³⁶Cl in the d5/2–s1/2–d3/2 shell model with a surface delta force

³⁶Cl is modelled as nine protons and eleven neutrons outside an inert ¹⁶O core, in the finite basis of the orbits 0d5/2, 1s1/2 and 0d3/2 at ε = 0, 0.9 and 5.1 MeV. They interact only through the surface delta force −4πA δ(Ω₁₂), with all radial integrals set to 1 and A = 0.7 MeV. Bound the ground-state energy E, the lowest of 394 levels.

After allowing for any numerical error, bounds are rounded outwards (lower ones down, upper ones up). Gaps come from the printed numbers, and each set of other percentages is rounded to sum to 100%, counting any unlisted rest.

Diagonal elements of the interaction V, in MeV:
d5/2–d5/2, J = 0…5: −2.10, −1.14, −0.48, −0.64, −0.20, −1.00
d5/2–s1/2, J = 2, 3: −0.56, −1.40 (T = 0) and −0.84, 0 (T = 1)
d5/2–d3/2, J = 1…4: −2.52, −1.00, −0.52, −1.00 (T = 0) and 0, −0.24, 0, −0.80 (T = 1)
s1/2–s1/2, J = 0, 1: −0.70, −0.70
s1/2–d3/2, J = 1, 2: −1.40, −0.84 (T = 0) and 0, −0.56 (T = 1)
d3/2–d3/2, J = 0…3: −1.40, −0.84, −0.28, −0.84
Between J = 0 pairs in d5/2, s1/2, d3/2, V ≈ [−2.10, −1.21, −1.71; −1.21, −0.70, −0.99; −1.71, −0.99, −1.40].

Average over all determinants of protons (d5/2)⁶ (s1/2)² (d3/2)¹, neutrons (d5/2)⁶ (s1/2)² (d3/2)³. Pair counts times means of the unrounded V, isospin 0 then 1, are 21·(−0.900) + 45·(−0.420) for d5/2–d5/2, 12·(−1.050) + 36·(−0.350) for d5/2–s1/2, 12·(−1.050) + 36·(−0.350) for d5/2–d3/2, 3·(−0.700) + 3·(−0.700) for s1/2–s1/2, 4·(−1.050) + 12·(−0.350) for s1/2–d3/2 and 1.875·(−0.840) + 4.125·(−0.467) for d3/2–d3/2. With Σε = 24, this centroid, which E can't exceed, is about −80.30.

H is the sum over 190 pairs of V + (ε₁ + ε₂)/19, whose lowest eigenvalues, with their (J, T), are at least −4.019 (0, 1), −4.011 (1, 0), −2.332 (3, 0), −2.234 (2, 1), −2.172 (2, 0), −2.067 (1, 0), −1.001 (5, 0), −0.799 (4, 1) and −0.732 (4, 0). So E ≥ 190·(−4.019) ≥ −763.61. By Yang's bound one pair state holds at most 20·6/(2·24) = 5/2 pairs, so filling the multiplets gives E ≥ (15/2)·(−4.019) + (15/2)·(−4.011) + (35/2)·(−2.332) + (75/2)·(−2.234) + (25/2)·(−2.172) + (15/2)·(−2.067) + (55/2)·(−1.001) + (135/2)·(−0.799) + 5·(−0.732) ≥ −312.59.

Minimizing ⟨H⟩ over two-body density matrices that obey necessary conditions gives a lower bound. Coupled to good angular momentum, the matrix has 63 entries, with ⟨T²⟩ ≥ 2. D, Q and G require ⟨O†O⟩ ≥ 0 for O = aa, a†a† and a†a, and T1 and T2 require ⟨O†O + OO†⟩ ≥ 0 for a†a†a† and a†a†a, in blocks labelled by the rank and isospin of O. Where a row's optimum clearly violates a block not yet imposed, one is named. The last row gives up isospin averaging, to fix exactly Z = 9 valence protons.
conditions | blocks, largest size | E ≥ | gap | violated eigenvalue | time
D | 10, 5 | −763.60 | 16236% | G(1, 0): −16 | 30 ms
DQ | 20, 5 | −92.79 | 265% | G(1, 0): −0.71 | 40 ms
DG | 22, 8 | −86.99 | 127% | Q(1, 0): −0.17 | 70 ms
DQG | 32, 8 | −84.42 | 65% | T2(5/2, 1/2): −0.045 | 80 ms
+T1 | 45, 22 | −84.42 | 65% | T2(5/2, 1/2): −0.045 | 0.2 s
+T2 | 60, 66 | −83.99 | 55% | – | 0.9 s
+sharp Z | 64, 130 | −82.35 | 16% | – | 21 s
From above, Hartree–Fock (0.2 s) gives −80.56 and diagonalization (394 states, 0.1 s) gives −81.67. So −82.35 ≤ E ≤ −81.67 MeV, with the lower bound from the +sharp Z row, whose own certificate isn't printed. Gaps to that upper bound are shares of 4.20 MeV, the depth of V's lowest eigenvalue.

In the trial state, the DQG certificate's squares make up its gap of 2.75 MeV (G 70%, Q 30%). Of its 12 G blocks, these matter most. Listed, from unrounded values, are the lowest eigenvalue at the DQ optimum, the MeV lost if the block is dropped, its squares' value in the trial state, and the main transitions in its leading square.
block | eigenvalue | loss | value | transitions
(1, 0) | −0.71 | 2.6 | 1.17 | 83% d5/2→d5/2, 9% d3/2→d3/2, 8% s1/2→s1/2
(3, 0) | −0.71 | 0.28 | 0.53 | 52% d5/2→d5/2, 48% d3/2→d3/2
(2, 0) | −0.32 | 0.20 | 0.23 | 54% d3/2→d5/2, 15% d3/2→s1/2, 13% d5/2→s1/2

The orbits' occupations (uncertified), and the number of pairs in the fullest J = 0 isotriplet, with I the total spin:
optimum | d5/2 | s1/2 | d3/2 | pairs | ⟨I²⟩
DQ | 11.18 | 3.66 | 5.16 | 7.47 | −36.2
DQG | 11.65 | 3.79 | 4.56 | 3.25 | 0.3
+T1 | 11.65 | 3.79 | 4.56 | 3.25 | 0.3
+T2 | 11.67 | 3.78 | 4.55 | 3.18 | 0.2
Hartree–Fock | 11.99 | 3.97 | 4.03 | 3.00 | 6.8
diagonalization | 11.87 | 3.91 | 4.22 | 3.00 | 6.0

Neighbouring nuclei, with the same H, have these two lower bounds and upper bound:
nucleus | DQG | +T2, proton number fixed exactly | E ≤
³⁴Cl | −77.54 | −76.10 | −74.09
³⁵Cl | −81.44 | −80.04 | −78.74
³⁶Cl | −84.42 | −82.35 | −81.67
Removing a neutron from ³⁶Cl changes E by 1.63 to 3.61 MeV.